Weighted clusters for the spin-1/2 XY model in a field on the honeycomb lattice, Δ = 0, h = 0.8

Spins 1/2 sit on the infinite honeycomb lattice. Its 2D cell has two sites (A1, A2), and A2(−1,0) is A2 shifted by (−1,0) cells. Each cell's three bonds are equivalent, with J = 1: A1–A2, A1–A2(−1,0), A1–A2(0,−1).
H = Σ J (SˣᵢSˣⱼ + SʸᵢSʸⱼ + Δ SᶻᵢSᶻⱼ) − h Σ Sᶻᵢ counts each bond once, with Δ = 0, h = 0.8 and ħ = 1. Bound the ground-state energy per site, e.

Bounds are rounded outwards (lower ones down, upper ones up), and a tiny safety margin can shift even round values. Unless stated otherwise, gaps and percentages come from the printed numbers.

Let t be the mean of ⟨SˣSˣ + SʸSʸ⟩ over the bonds, z that of ⟨SᶻSᶻ⟩ over the bonds and m that of ⟨Sᶻ⟩ over the sites. Then e = 1.5 t − 0.8 m. Let each bond take the field (4/15)|J| from each end. One bond splits by its total Sᶻ, with levels −0.5, 0.5, −4/15, 4/15. Term by term, e ≥ −(3/2) × 0.5 = −0.7500.

Any state bounds e from above. These repeat a unit along the given cell vectors, perhaps with commuting or disjoint gates on top, so that interval arithmetic can evaluate them on the infinite lattice.
optimized unit | repeated by | e ≤
two unentangled spins | (1,0) (0,1) | −0.4816
two spins with 3 commuting gates exp(−iθSᶻSᶻ), one a bond, in local axes | (1,0) (0,1) | −0.5037
one 16-site cluster | (3,−2) (1,2) | −0.5030
one 16-site cluster joined by four 4-site gates | (3,−2) (1,2) | −0.5090

For Anderson's cluster bound, spread one cell's total couplings, 3 for t, 0 for z and −1.6 for m, over the matching terms in a cluster, to make an operator W. Averaged over its symmetry copies, ⟨W⟩ = 2e in the ground state, so e ≥ λ/2 for its lowest eigenvalue λ. The weights can be tuned, and other terms added with weights that cancel over equivalent places, since neither changes that average. These are six of 31 clusters tried with tuned weights, each the best trade-off of bound and simplicity in its size range, except III, picked as a weaker contrast:
I, A1 with two of its three neighbours and two further sites: A1, A2(−1,0), A2(0,−1), A1(1,−1), A1(−1,1)
II, a bond with its four neighbours: A1, A2, A1(1,0), A1(0,1), A2(−1,0), A2(0,−1)
III, a hexagon: A1, A2, A1(1,0), A2(1,−1), A1(1,−1), A2(0,−1)
IV, A1 with its three neighbours and five further sites: A1, A2, A2(−1,0), A2(0,−1), A1(−1,0), A1(0,−1), A2(−1,−1), A1(1,−1), A1(−1,1)
V, a hexagon with its six neighbours: A1, A2, A1(1,0), A2(1,−1), A1(1,−1), A2(0,−1), A1(0,1), A1(0,−1), A2(1,0), A2(−1,0), A1(2,−1), A2(1,−2)
VI, a bond with its four neighbours and eight further sites: A1, A2, A1(1,0), A1(0,1), A2(−1,0), A2(0,−1), A1(1,−1), A1(−1,1), A2(1,−1), A2(−1,1), A1(−1,0), A1(0,−1), A2(1,0), A2(0,1)

The table has certified lower bounds on e, with the number of free weights in brackets. The gap is from a row's best bound to the best trial state's energy, relative to that energy's magnitude, 0.5090.
cluster | sites | bonds | equal weights | tuned weights | added pair terms | added three-site terms | gap | seconds
I | 5 | 4 | −0.5923 | −0.5674 (4) | −0.5674 (6) | −0.5674 (14) | 11% | 0.2
II | 6 | 5 | −0.5902 | −0.5440 (3) | −0.5416 (5) | −0.5416 (10) | 6.4% | 0.6
III | 6 | 6 | −0.5664 | none free | none free | none free | 11% | 0.2
IV | 9 | 9 | −0.5567 | −0.5318 (13) | −0.5269 (35) | −0.5265 (159) | 3.4% | 4
V | 12 | 12 | −0.5614 | −0.5246 (3) | −0.5222 (7) | −0.5219 (24) | 2.5% | 4
VI | 14 | 15 | −0.5523 | −0.5240 (11) | −0.5208 (41) | not run | 2.3% | 23
On VI, tuned weights close 65% of the gap from −0.5523 and added pair terms 7.4%.

Number the sites of V from 1 to 12. Each row's terms share its weight evenly.
for | terms | equal weight | mean in a ground state of that W | tuned weight
t | 1–2, 1–6, 2–3, 3–4, 4–5, 5–6 | 1.5 | −0.274 | 2.43
t | 1–10, 2–7, 3–9, 4–11, 5–12, 6–8 | 1.5 | −0.208 | 0.57
z | 1–2, 1–6, 2–3, 3–4, 4–5, 5–6 | 0 | −0.049 | −0.62
z | 1–10, 2–7, 3–9, 4–11, 5–12, 6–8 | 0 | 0.008 | 0.62
m | 1, 2, 3, 4, 5, 6 | −0.8 | 0.128 | −1.32
m | 7, 8, 9, 10, 11, 12 | −0.8 | 0.372 | −0.28
Equal weights let m be 0.128 on site 1 but 0.372 on the equivalent site 7. Tuning gives these two terms the weights −0.22 and −0.047, and both means become 0.212 in a mixture of the tuned W's lowest states. For total Sᶻ = 0, 1, 2, 3, 4, W's lowest levels are −1.0069, −1.0355, −1.0495, −1.0489, −1.0268, and no other sector goes below the least of them. With these rounded weights, interval Cholesky factorization proves W ≥ −1.0495, so e ≥ −0.5248. The table's −0.5246 comes from a separate certificate, with the weights tuned to seven decimals.

That optimum still tells apart operators that the lattice makes equivalent. Added terms equalize the sets (a), (b) and (c) in turn, each the best of up to four tried, using three of the four further free weights.
set | added terms | mean just before its turn | weight
(a) | SˣSˣ + SʸSʸ on 1–4, 2–5, 3–6 | −0.186 | 0.34
(a) | SˣSˣ + SʸSʸ on 7–9, 7–10, 8–10, 8–12, 9–11, 11–12 | −0.214 | −0.34
(b) | Sᶻ₁Sᶻ₄, Sᶻ₃Sᶻ₆, Sᶻ₂Sᶻ₅ | 0.035 | −0.15
(b) | Sᶻ₇Sᶻ₉, Sᶻ₇Sᶻ₁₀, Sᶻ₈Sᶻ₁₀, Sᶻ₈Sᶻ₁₂, Sᶻ₉Sᶻ₁₁, Sᶻ₁₁Sᶻ₁₂ | 0.045 | 0.15
(c) | Sᶻ₁Sᶻ₃, Sᶻ₁Sᶻ₅, Sᶻ₂Sᶻ₄, Sᶻ₃Sᶻ₅, Sᶻ₂Sᶻ₆, Sᶻ₄Sᶻ₆ | 0.037 | 0.18
(c) | Sᶻ₁Sᶻ₇, Sᶻ₂Sᶻ₉, Sᶻ₃Sᶻ₁₁, Sᶻ₄Sᶻ₉, Sᶻ₅Sᶻ₁₁, Sᶻ₆Sᶻ₁₂, Sᶻ₃Sᶻ₇, Sᶻ₁Sᶻ₈, Sᶻ₅Sᶻ₈, Sᶻ₂Sᶻ₁₀, Sᶻ₆Sᶻ₁₀, Sᶻ₄Sᶻ₁₂ | 0.033 | −0.18
The six earlier weights are now 1.52, 1.48, 0.62, −0.62, −1.55, −0.05. With this rounding, W ≥ −1.0445, so e ≥ −0.5223, a gain of 0.0025. With unrounded weights, the three steps bring 73%, 18% and 9% of the gain. The table's −0.5222 comes from a separate certificate, with all seven free weights tuned to seven decimals.

The best lower bound is the table's entry for VI with added pair terms, whose certificate isn't printed. So −0.5208 ≤ e ≤ −0.5090, which is 0.0274 to 0.0392 below the unentangled state's −0.4816. Diagonalizing 16 sites with periods (3,−2) (1,2) gives an uncertified −0.5179.
uncertified mean | optimum of cluster VI | best trial state | difference × coefficient in e
t | −0.2334 | −0.2224 | 0.0165
z | 0.0046 | 0.0129 | 0.0000
m | 0.2132 | 0.2193 | −0.0049
The last column adds up to 0.0116, which differs from cluster VI's gap of 0.0118 owing to rounding.

Retuning cluster V, without added terms, at other values of h gives these bounds, beside its uncertified means:
h | e ≥ | t | z | m
0.2 | −0.4477 | −0.29 | −0.06 | 0.05
0.4 | −0.4631 | −0.28 | −0.05 | 0.09
0.6 | −0.4889 | −0.26 | −0.03 | 0.16
1 | −0.5728 | −0.21 | 0.03 | 0.26
1.2 | −0.6338 | −0.16 | 0.09 | 0.33
1.6 | −0.8001 | 0.00 | 0.25 | 0.50
Used as a trial state at another h, the original ground state has energy e + (−m)(h − 0.8), which can't be below that row's bound. Since e ≤ −0.5090, h = 1.2 gives m ≤ (−0.6338 + 0.5090)/(−0.4) ≤ 0.312 and h = 0.4 gives m ≥ (−0.4631 + 0.5090)/0.4 ≥ 0.114.